Lower bounds from smaller clusters, for charges (+2, −3, +2, −1) of masses (10, 5, 1, 1) in a plane

Four point charges move in a continuous plane, with H = Σ pᵢ²/2mᵢ + Σᵢ<ⱼ qᵢqⱼ/rᵢⱼ and ħ = 1. Particles 1 to 4 have charges +2, −3, +2, −1 and masses 10, 5, 1, 1. E is the bottom of the spectrum, at zero total momentum. Labels such as 12 name groups of particles. Bound E by splitting H.

Bounds are rounded outwards (lower ones down, upper ones up). Gaps, and percentages of them, come from the printed numbers.

If H is split into pieces, E is at least the sum of their ground energies. An attraction −g/r with kinetic energy νk²/2, where the momentum k is conjugate to the separation, has the ground energy −2g²/ν. An isolated pair has ν = 1/mᵢ + 1/mⱼ:
attracting pairs | g | ν | energy alone
12 | 6 | 0.3 | −240
14 | 2 | 1.1 | −80/11
23 | 6 | 1.2 | −60
34 | 2 | 2 | −4

Drop the repulsions (13, 24) and divide each particle's kinetic energy equally among its attractions. Rounded down, the pairs get ν₁₂ = 0.15; ν₁₄ = 0.55; ν₂₃ = 0.6; ν₃₄ = 1, so E ≥ −2[36/0.15 + 4/0.55 + 36/0.6 + 4/1] ≥ −622.55. Better, particle 1 gives all to 12; 2 gives all to 12; 3 gives all to 23; 4 gives 0.5 to 14 and 0.5 to 34. Then ν₁₂ = 0.3; ν₁₄ = ν₃₄ = 0.5; ν₂₃ = 1, and E ≥ −2[36/0.3 + 2 × 4/0.5 + 36/1] = −344.00.

At zero total momentum p₁ can be eliminated, and any combination Σcₙpₙ with cⱼ − cᵢ = 1 (and c₁ = 0) is conjugate to the separation of i and j. A semidefinite program picks
k₁₂ = p₂ + 0.473p₃ + 0.342p₄, ν₁₂ = 0.297
k₁₄ = 0.009p₂ + 0.053p₃ + p₄, ν₁₄ = 0.627
k₂₃ = −0.04p₂ + 0.96p₃ + 0.135p₄, ν₂₃ = 1.08
k₃₄ = −0.003p₂ − 0.225p₃ + 0.775p₄, ν₃₄ = 0.694
To three decimals, Σνk² is 0.299p₂² + 1.099p₃² + 1.098p₄² + 0.2p₂·p₃ + 0.2p₂·p₄ + 0.2p₃·p₄, and twice the kinetic energy is 0.3p₂² + 1.1p₃² + 1.1p₄² + 0.2p₂·p₃ + 0.2p₂·p₄ + 0.2p₃·p₄. Unrounded, the latter minus the former is positive semidefinite. So E ≥ −2[36/0.297 + 4/0.627 + 36/1.08 + 4/0.694] ≥ −333.38.

A triple can also keep part of a repulsion. Each takes a positive part of the kinetic form, which fixes its three ν (rounded here, with their shares of the isolated values; the rest of each is spent in triples that lack that pair). Its energy is at least inf (hφ)/φ for its Hamiltonian h and any φ > 0 (Barta). Here log φ is a polynomial of 255 terms in compactified distances, and Bernstein expansions verify the infimum. With optimized shares:
124: potential −1.44/r₁₂ − 2/r₁₄ + 1.92/r₂₄, with ν₁₂ = 0.07219 (24%), ν₁₄ = 0.24825 (23%), ν₂₄ = 0.20965 (17%). Its pair 12 alone would have −57.45, and the triple is above −57.851.
123: potential −4.56/r₁₂ − 5.34/r₂₃ + 4/r₁₃, with ν₁₂ = 0.2278 (76%), ν₂₃ = 0.8964 (75%), ν₁₃ = 0.7789 (71%). Its pair 12 alone would have −182.6, and the triple is above −189.377.
234: potential −0.66/r₂₃ − 2/r₃₄ + 1.08/r₂₄, with ν₂₃ = 0.2923 (24%), ν₃₄ = 1.5797 (79%), ν₂₄ = 0.6999 (58%). Its pair 34 alone would have −5.064, and the triple is above −5.138.
No attraction goes to 134. So E ≥ −57.851 − 189.377 − 5.138 ≥ −252.37.

From above, 200 correlated Gaussians give E ≤ −250.26, in ball arithmetic. Relative to that energy:
pieces | E ≥ | gap | seconds
pairs, equal shares | −622.55 | 149% | –
pairs, tuned shares | −344.00 | 37% | –
pairs, mixed momenta | −333.38 | 33% | 0.03
triples | −252.37 | 0.84% | 110
Thus −252.37 ≤ E ≤ −250.26, from the row for triples. Triples close 97% of the gap that pairs leave.

The rest is uncertified. The triples' own trial energies add up to −250.81, so up to about 74% of their gap comes from bounding them, and the rest from the splitting. With the repulsions dropped, the best triples would give about −329. In the Gaussian state the repulsion is 31.3 (13) and 8.16 (24), or 47% of the pairs' gap of 83.12. Each triple's mean in that state exceeds its bound. The last column is the loss, relative to |E|, of the best splitting without that triple and its copies.
triple | mean | excess, over all copies | loss without it
124 | −57.335 | 0.516 | 2.5%
123 | −188.149 | 1.228 | 22%
234 | −4.778 | 0.360 | 1.5%

The relaxations' optimal ⟨1/r⟩, beside the Gaussian state's:
pairs | coupling | pairs' optimum | triples' optimum | Gaussians
12 | −6 | 80.8 | 79 | 79.7
13 | +4 | dropped | 7.8 | 7.83
14 | −2 | 12.8 | 3.1 | 2.74
23 | −6 | 22.2 | 8.5 | 8.35
24 | +3 | dropped | 2.9 | 2.72
34 | −2 | 11.5 | 3.8 | 3.24